Is there a gap in a chain of 4 species with biased exchange?

Each site of an infinite chain has the states |0⟩, |1⟩, |2⟩, |3⟩, and H = Σhᵢ, where hᵢ acts on 2 consecutive sites as P₁ + P₂ + P₃ + P₄ + P₅ + (1/4)P₆, with orthogonal projectors on
P₁: |01⟩ − 2|10⟩
P₂: |02⟩ − 2|20⟩
P₃: |03⟩ − 2|30⟩
P₄: |13⟩ − 2|31⟩
P₅: |23⟩ − 2|32⟩
P₆: |11⟩
Bound Δ, the infimum of the positive spectrum over all finite defects and domain walls between zero-energy states.

All bounds are rounded outwards (lower ones down, upper ones up). The percentage width comes from the printed bounds.

The moves conserve the counts N(1), N(2) and N(3). Up to period 3, the repeating patterns on which no term acts are 0, 2, 3, 12 and 122.

Upper bounds. H maps a finite defect in such patterns only to other shapes and positions of it, and any positive level among these is at least Δ (z is the Bloch phase per step, tried at ±1). A search of hundreds of defects for low levels gave these examples:
- …000 1 000… only hops, in steps of 1. On it 5H = 5 − 2z − 2z⁻¹. At z = 1 this is 1/5.
- …000 1 1212… reaches more than 1000 shapes. Keeping 3, 10, 40, 200, 1000 of them, always adding the narrowest neighbour (widths up to 3, 5, 7, 9, 11), and minimizing ⟨H²⟩/⟨H⟩, which ignores zero modes, gives Δ ≤ 0.384, 0.222, 0.173, 0.163, 0.160.

On 3 sites, h₁+h₂ splits the strings on which it acts into connected classes:
001 010 100 (and 11 more with this spectrum): [[1,−2,0], [−2,5,−2], [0,−2,4]]/5, eigenvalues 0, 3/5, 7/5
011 101 110 (and 1 more with this spectrum): [[9,−8,0], [−8,20,−8], [0,−8,21]]/20, characteristic polynomial 400x³ − 1000x² + 661x − 93, eigenvalues 0.192, 0.804, 1.50
013 031 103 130 301 310 (and 1 more with this spectrum): [[2,−2,−2,0,0,0], [−2,5,0,0,−2,0], [−2,0,5,−2,0,0], [0,0,−2,5,0,−2], [0,−2,0,0,5,−2], [0,0,0,−2,−2,8]]/5, eigenvalues 0, 3/5 (×2), 7/5 (×2), 2
111: 1/2
112 (and 1 more with this spectrum): 1/4

A short certificate, checked exactly, is M = {h₁,h₂} + ΣᵢΣ_P aᵢ(P) g(P) Pᵢ ≥ 0, where h = Σg(P) P:
projector | g | a₁, a₂ | g − Σa
P₁, P₂ | 1 | 0.65, 0.25 | 0.1
P₃ | 1 | 0.4, 0.5 | 0.1
P₄, P₅ | 1 | 0.25, 0.65 | 0.1
P₆ | 1/4 | 0.08, 0.07 | 0.1
The anticommutators have total weight 1 at distance 1, as in H², and farther terms commute and have products ≥ 0. So the translates of M add up to at most H² − 0.1H, and Δ ≥ 0.1.

Lower bounds. Let εₘ be the least nonzero level of m consecutive terms with open ends. Terms more than 1 apart commute, so their products are ≥ 0, and ‖h‖ ≤ 1. Squaring the block and adding its translates, as Knabe did, then gives Δ ≥ (mεₘ − 1)/(m − 1), which no length below makes positive. More flexibly, a semidefinite program makes Σᵢⱼhᵢhⱼ/(m − |i − j|) − γΣhᵢ/m + Y⊗1 − 1⊗Y ≥ 0 on the block, where Y acts on the excited states of m − 1 terms, within each class of strings that they connect. Over all translates Y cancels and only distant products are missing, so H² ≥ γH and Δ ≥ γ.
m | largest matrix | εₘ ≥ | in the class of | unknowns in Y | γ | seconds
2 | 6 | 0.1923 | 011 | 6 | 0.108 | 0.04
3 | 12 | 0.1527 | 0113 | 81 | 0.114 | 0.2
4 | 30 | 0.1397 | 00113 | 851 | 0.115 | 0.8
5 | 90 | 0.1288 | 001133 | 8479 | 0.116 | 70

What mattered at m = 4. Each version of that inequality is limited by a worst block state (uncertified), whose products at distance 0, 1, … add up to about the best γ, in units of its energy. With Y = 0 it has 8, 42, 42, 8% of its energy on successive terms (averaged over degenerate states), whereas Y forces equal shares.
version | % of its energy in the leading parts of h | products by distance | γ
Y = 0 | P₆: 75, P₁: 12, P₄: 12, P₃: 1 | 0.4336, −0.3757, 0.0010, ≈0 | 0.0589
no products beyond distance 1 | P₆: 76, P₁: 12, P₄: 12, the rest: <1 | 0.427, −0.317 | 0.110
full | P₆: 76, P₁: 12, P₄: 12, P₃: <1 | 0.432, −0.319, 0.002, 0.0003 | 0.115

So 0.116 ≤ Δ ≤ 0.160, a width of 28% of the upper bound.